¹⁰⁴Sn in the d5/2–g7/2–s1/2–d3/2–h11/2 shell model with a Gaussian force, spin 2

¹⁰⁴Sn is modelled as four neutrons outside an inert ¹⁰⁰Sn core, in the finite basis of the orbits 1d5/2, 0g7/2, 2s1/2, 1d3/2 and 0h11/2 at ε = 0, 0.2, 2.4, 2.6 and 3 MeV. They interact only through the force v exp(−r₁₂²/(0.6 b)²), for oscillator orbitals of length b, with v = −48 MeV in spin singlets and 0 MeV in triplets. Bound E, the lowest of the 262 levels with spin I = 2 and either parity.

Bounds are rounded outwards (lower ones down, upper ones up). Gaps come from the printed numbers, and each set of other percentages is rounded to sum to 100%, counting any unlisted rest.

Some diagonal elements of the interaction V, in MeV:
d5/2–d5/2, J = 0, 2, 4: −0.91, −0.26, −0.13
d5/2–g7/2, J = 1…6: 0, −0.04, −0.01, −0.10, −0.01, −0.34
d5/2–s1/2, J = 2, 3: −0.40, 0
g7/2–g7/2, J = 0, 2, 4, 6: −0.99, −0.30, −0.15, −0.08
g7/2–s1/2, J = 3, 4: 0, −0.17
s1/2–s1/2, J = 0: −0.86
Between J = 0 pairs in d5/2, g7/2, s1/2, d3/2, h11/2, V ≈ [−0.91, −0.43, −0.32, −0.74, −0.53; −0.43, −0.99, −0.21, −0.35, −0.98; −0.32, −0.21, −0.86, −0.26, −0.26; −0.74, −0.35, −0.26, −0.60, −0.43; −0.53, −0.98, −0.26, −0.43, −1.10].

Average over all determinants of (d5/2)⁴. Pair counts times means of the unrounded V are 6·(−0.223) for d5/2–d5/2. With Σε = 0, this centroid, taken without regard to spin, is −1.34.

H is the sum over 6 pairs of V + (ε₁ + ε₂)/3, whose lowest eigenvalues are at least −2.076 (J = 0⁺), −0.674 (J = 2⁺), −0.542 (J = 0⁺) and −0.345 (J = 4⁺). So E ≥ 6·(−2.076) ≥ −12.46. By Yang's bound one pair state holds at most 4·30/(2·32) = 15/8 pairs, so filling the multiplets gives E ≥ (15/8)·(−2.076) + (33/8)·(−0.674) ≥ −6.68.

Minimizing ⟨H⟩ over two-body density matrices that obey necessary conditions gives a lower bound. Coupled to good angular momentum, the matrix has 160 entries, with ⟨I²⟩ = 6 (which fixes the spin only on average). D, Q and G require ⟨O†O⟩ ≥ 0 for O = aa, a†a† and a†a, and T1 and T2 require ⟨O†O + OO†⟩ ≥ 0 for a†a†a† and a†a†a, in blocks labelled by the rank and parity of O. Where a row's optimum clearly violates a block not yet imposed, one is named.
conditions | blocks, largest size | E ≥ | gap | violated eigenvalue | time
D | 17, 9 | −8.66 | 235% | G(1⁺): −0.50 | 50 ms
DQ | 34, 9 | −8.66 | 235% | G(1⁺): −0.50 | 0.1 s
DG | 37, 14 | −3.21 | 42% | T2(5/2⁺): −0.029 | 0.2 s
DQG | 54, 14 | −3.21 | 42% | T2(5/2⁺): −0.029 | 0.2 s
+T1 | 81, 37 | −3.21 | 42% | T2(5/2⁺): −0.029 | 1 s
+T2 | 112, 118 | −3.13 | 39% | – | 15 s
From above, diagonalization in the better parity sector (1,364 states, 80 ms) gives −2.03. So −3.13 ≤ E ≤ −2.03 MeV, with the lower bound from the +T2 row, whose own certificate isn't printed. Gaps to that upper bound are shares of 2.82 MeV, the depth of V's lowest eigenvalue.

In the trial state, the DQG certificate's squares make up its gap of 1.18 MeV (G 91%, D 9%). Of its 20 G blocks, these matter most. Listed, from unrounded values, are the lowest eigenvalue at the DQ optimum, the MeV lost if the block is dropped, its squares' value in the trial state, and the main transitions in its leading square.
block | eigenvalue | loss | value | transitions
(1⁺) | −0.50 | 0.70 | 0.15 | 47% h11/2→h11/2, 12% g7/2→g7/2, 12% d3/2→d5/2
(3⁺) | −0.50 | 0.25 | 0.55 | 61% h11/2→h11/2, 15% d5/2→d5/2, 12% s1/2→d5/2
(2⁻) | −0.15 | 0.033 | 0.01 | 96% h11/2→g7/2, 4% g7/2→h11/2
(2⁺) | −0.29 | 0.025 | 0.08 | 30% d3/2→d5/2, 25% d3/2→g7/2, 17% s1/2→d5/2
(5⁺) | −0.50 | 0.023 | 0.13 | 91% h11/2→h11/2, 5% g7/2→g7/2
(3⁻) | −0.10 | 0.015 | 0.02 | 66% h11/2→d5/2, 31% h11/2→g7/2
(4⁻) | −0.07 | 0.010 | 0.02 | 43% h11/2→g7/2, 29% h11/2→d3/2, 14% d3/2→h11/2
(4⁺) | −0.29 | 0.0065 | 0.07 | 39% d3/2→g7/2, 21% s1/2→g7/2, 16% d3/2→d5/2

The orbits' occupations (uncertified), and the number of pairs in the fullest J = 0 state:
optimum | d5/2 | g7/2 | s1/2 | d3/2 | h11/2 | pairs
DQ | 1.50 | 1.36 | 0.15 | 0.31 | 0.69 | 4.59
DQG | 2.19 | 1.59 | 0.03 | 0.08 | 0.12 | 1.68
+T1 | 2.19 | 1.59 | 0.03 | 0.08 | 0.12 | 1.68
+T2 | 2.25 | 1.53 | 0.03 | 0.08 | 0.12 | 1.65
diagonalization | 2.44 | 1.42 | 0.03 | 0.06 | 0.06 | 0.69

The lowest level of each of these spins, with the same H, has these two lower bounds and upper bound:
I | DQG | +T2 | E ≤
0 | −3.26 | −3.22 | −3.20
2 | −3.21 | −3.13 | −2.03
4 | −3.06 | −2.89 | −1.80
6 | −2.79 | −2.47 | −1.81
8 | −2.33 | −1.81 | −0.97
10 | −1.45 | −0.90 | −0.77
Above the I = 0 level, I = 2 lies at 0.07 to 1.19, I = 6 lies at 0.73 to 1.41 and I = 4 lies at 0.31 to 1.42 MeV, and I = 8 and 10 lie above it too. A mixture of the I = 0 and 10 trial states has the same ⟨I²⟩ as I = 2 and an energy of at most −3.06, so no further positivity condition could lift that spin's bound above that energy.